A donor off centre in a square quantum well in a magnetic field

An electron between hard walls at z = 0 and 1.5 has H = ½(p + A)² − 1/r, with r measured from z = 0.1875 on the axis, and A = 2.5(−y, x), in effective atomic units. In the continuum, enclose E, the lowest level with L_z = 0, measured from (2/9)π² + 2.5.

Bounds are rounded outwards (lower ones down, upper ones up), with the costs Δ rounded down, and θ and the lowest K up. Percentages come from the printed bounds, and the one after “at most” is rounded up.

With ρ the distance in the plane, 1/r ≤ 1/ρ, and dropping the diamagnetic term gives the two-dimensional level n = 1/2, E ≥ −2 − 2.5, the last term being B(L_z − 1)/2.

Subband n is sin(nπz/1.5). The next six subbands, 2, 3, 4, 5, 6 and 7, cost 3, 8, 15, 24, 35 and 48 times (2/9)π² more than the lowest, or at least Δ = 6.57, 17.5, 32.8, 52.6, 76.7 and 105. Hydrogen's ground state and the diamagnetic inequality give ⟨1/r⟩ ≤ √(2⟨K⟩) for the whole kinetic energy K. The ratio of that bound to K's excess over the threshold falls as K grows. So in the higher subbands it is greatest at their lowest K, about 11.3, where it's √22.6/6.57 ≤ θ = 0.73. So 0.27Δ is left after the attraction. Let V(ρ) be the elements of 1/r from the lowest subband, with V₁ the diagonal one. Keeping that subband alone, the planar well of depth V₁ bounds E from above. Completing a square with each higher subband's remaining cost gives the deeper well W = V₁ + ΣV²/(0.27Δ), which bounds it from below. The table shows three of the V. Its W sums five, unrounded, and charges the rest of the variance to the sixth Δ.
ρ | 1/ρ | V₁ | V to 2 | V to 3 | V to 4 | variance of 1/r | W | 0.69/ρ − 0.56 + 3.125ρ²
0.06 | 16.7 | 2.61 | 1.8 | 1.3 | 0.89 | 6.5 | 4.95 | 11.0
0.08 | 12.5 | 2.48 | 1.6 | 1.0 | 0.66 | 4.4 | 4.22 | 8.09
0.1 | 10.0 | 2.37 | 1.4 | 0.85 | 0.50 | 3.2 | 3.72 | 6.37
0.2 | 5.00 | 2.00 | 0.91 | 0.36 | 0.14 | 0.99 | 2.50 | 3.02
0.3 | 3.33 | 1.73 | 0.62 | 0.16 | 0.040 | 0.42 | 1.96 | 2.02
0.5 | 2.00 | 1.36 | 0.33 | 0.028 | 4.9e-5 | 0.11 | 1.42 | 1.60
0.7 | 1.43 | 1.11 | 0.18 | −0.0037 | −0.0013 | 0.034 | 1.13 | 1.96
0.9 | 1.11 | 0.935 | 0.11 | −0.010 | 1.8e-4 | 0.013 | 0.942 | 2.74
1 | 1.00 | 0.863 | 0.090 | −0.010 | 6.6e-4 | 0.0082 | 0.868 | 3.26
The last column is proved to exceed W, so E ≥ −2.5 + 0.56 − 0.69²/(2·0.5²) ≥ −2.90. The mean squared separation along z is 2.25·(43/192 − 0.5/π²) ≈ 0.390, so far out V₁ ≈ 1/ρ − 0.195/ρ³.

Fine staircases put V₁'s level between −1.430 and −1.417, so E ≤ −1.417. All the V² add up to the variance of 1/r in the lowest subband, so W's sum can stop after a few terms, with the remainder charged to the next Δ:
terms | next Δ | lower | gap/binding | seconds
0 | 6.57 | −1.785 | 26% | 0.4
1 | 17.5 | −1.695 | 20% | 0.3
2 | 32.8 | −1.681 | 19% | 0.4
3 | 52.6 | −1.678 | 18% | 0.4
5 | 105 | −1.675 | 18% | 0.4
So one subband misses at most 19% of the binding energy, which is taken at the upper bound. The staircases' own error is 5.0% of the last gap.

The one-subband state has ⟨ρ⟩ ≈ 0.521 and ⟨V₁⟩ ≈ 1.44, and ⟨V²⟩/Δ is 0.36/6.57 ≈ 0.055 for 2, 0.092/17.5 ≈ 0.0053 for 3, 0.039/32.8 ≈ 0.0012 for 4, 0.014/52.6 ≈ 2.7e-4 for 5 and 0.0038/76.7 ≈ 5.0e-5 for 6 (uncertified).

Scaling the whole geometry, with each E measured from its own subband:
width | θ | lower | upper | gap/binding
0.45 | 0.2 | −2.3544 | −2.3365 | 0.77%
0.9 | 0.41 | −1.8709 | −1.8124 | 3.2%
1.2 | 0.56 | −1.705 | −1.588 | 7.4%
1.5 | 0.73 | −1.675 | −1.417 | 18%
1.8 | over 0.75 | not tried | – | –